The dipole polarizability of a quartic sombrero well, in three dimensions

One particle moves in the 3D continuum with H = −½∇² + V and V = −3r + 9r⁴/8. The positive function ψ = exp(−r³/2) solves Hψ = Eψ with E = 0, and so is the ground state. For W = r cos θ, bound α = 2⟨Wψ|(H − E)⁻¹|Wψ⟩/⟨ψ|ψ⟩ from both sides, using only averages in ψ. Bounds are rounded outwards. Widths are taken from the printed bounds; other table entries, intermediate steps and diagnostics use unrounded values.

As an exception, percentages come from the printed numbers.

The density ψ² has ⟨r⟩ ≈ 0.892980, ⟨r²⟩ ≈ 0.902745, ⟨r³⟩ ≈ 1.00000 and ⟨r⁴⟩ ≈ 1.19064. With u = rψ′/ψ, ⟨u²⟩ ≈ 4.50000, ⟨u²r⟩ ≈ 6.25086 and ⟨u²r²⟩ ≈ 9.02745, and by parts ⟨2urᵏ⟩ = −(k + 3)⟨rᵏ⟩. The angular factor Y = cos θ has mean square 1/3, and −r²∇²Y = 2Y.

For a trial response Fψ, the energy above E is ½⟨|∇F|²⟩, so Hylleraas's principle reads α ≥ ⟨4FW − |∇F|²⟩. With F = f(r)Y this is (1/3)⟨4fr − f′² − 2f²/r²⟩. The best multiple of r gives Kirkwood's α ≥ (1/3)×1.8055²/3.0000 > 0.3621. Adding r² gives the matrix [3.00000, 3.57192; 3.57192, 5.41647] and source v = (1.80549, 2.00000), so f = 0.7550 r − 0.1286 r² and α ≥ (1/3)×1.10585 ≈ 0.36861.

From above, take any flow J that carries the induced charge, −∇·(ψ²J) = 2ψ²W. Then ⟨4FW − |∇F|²⟩ = ⟨|J|² − |J − ∇F|²⟩, so α ≤ ⟨|J|²⟩ (Thomson's principle), with no need for a gap. For J = aY r̂ + br∇Y, any a(r) fixes 2b = 2r² + ra′ + (2 + 2u)a, and α ≤ (1/3)⟨a² + 2b²⟩. A purely angular flow gives α ≤ (2/3)⟨r⁴⟩ ≈ 0.7938. For a = c, the bound is (1/6)[4.76256 − 2×5.41647c + Bc²], with B = 4×4.50000 − 6 ≈ 12.0000. At c ≈ 0.4514 it is α ≤ 0.3863. Two terms have B = [12.0000, 14.2877; 14.2877, 18.9577] and the source 3v, so a = 0.7261 − 0.2307 r and α ≤ 0.36902.

With n terms on each side (powers 1, 2, 3, 4, … in f, and one lower in a):
n | ms | α ≥ | α ≤ | width/α
1 | 1 | 0.362 | 0.387 | 6.8%
2 | 2 | 0.36861 | 0.36902 | 0.11%
3 | 4 | 0.368624 | 0.368656 | 0.0087%
4 | 5 | 0.368635 | 0.368650 | 0.0041%
6 | 11 | 0.36863769 | 0.36863785 | 4.3×10⁻⁵%
8 | 22 | 0.3686377050 | 0.3686377054 | 1.1×10⁻⁷%

Before rounding, the width is exactly ⟨|J − ∇F|²⟩. The flow accounts for 73% of it at n = 1 and 93% at n = 2. Kirkwood's value, 0.362200, is 1.7% too low. Read backwards with the last row, Unsöld's α ≤ 2⟨W²⟩/Δ limits the gap Δ from E to this channel's spectrum to at most 1.633.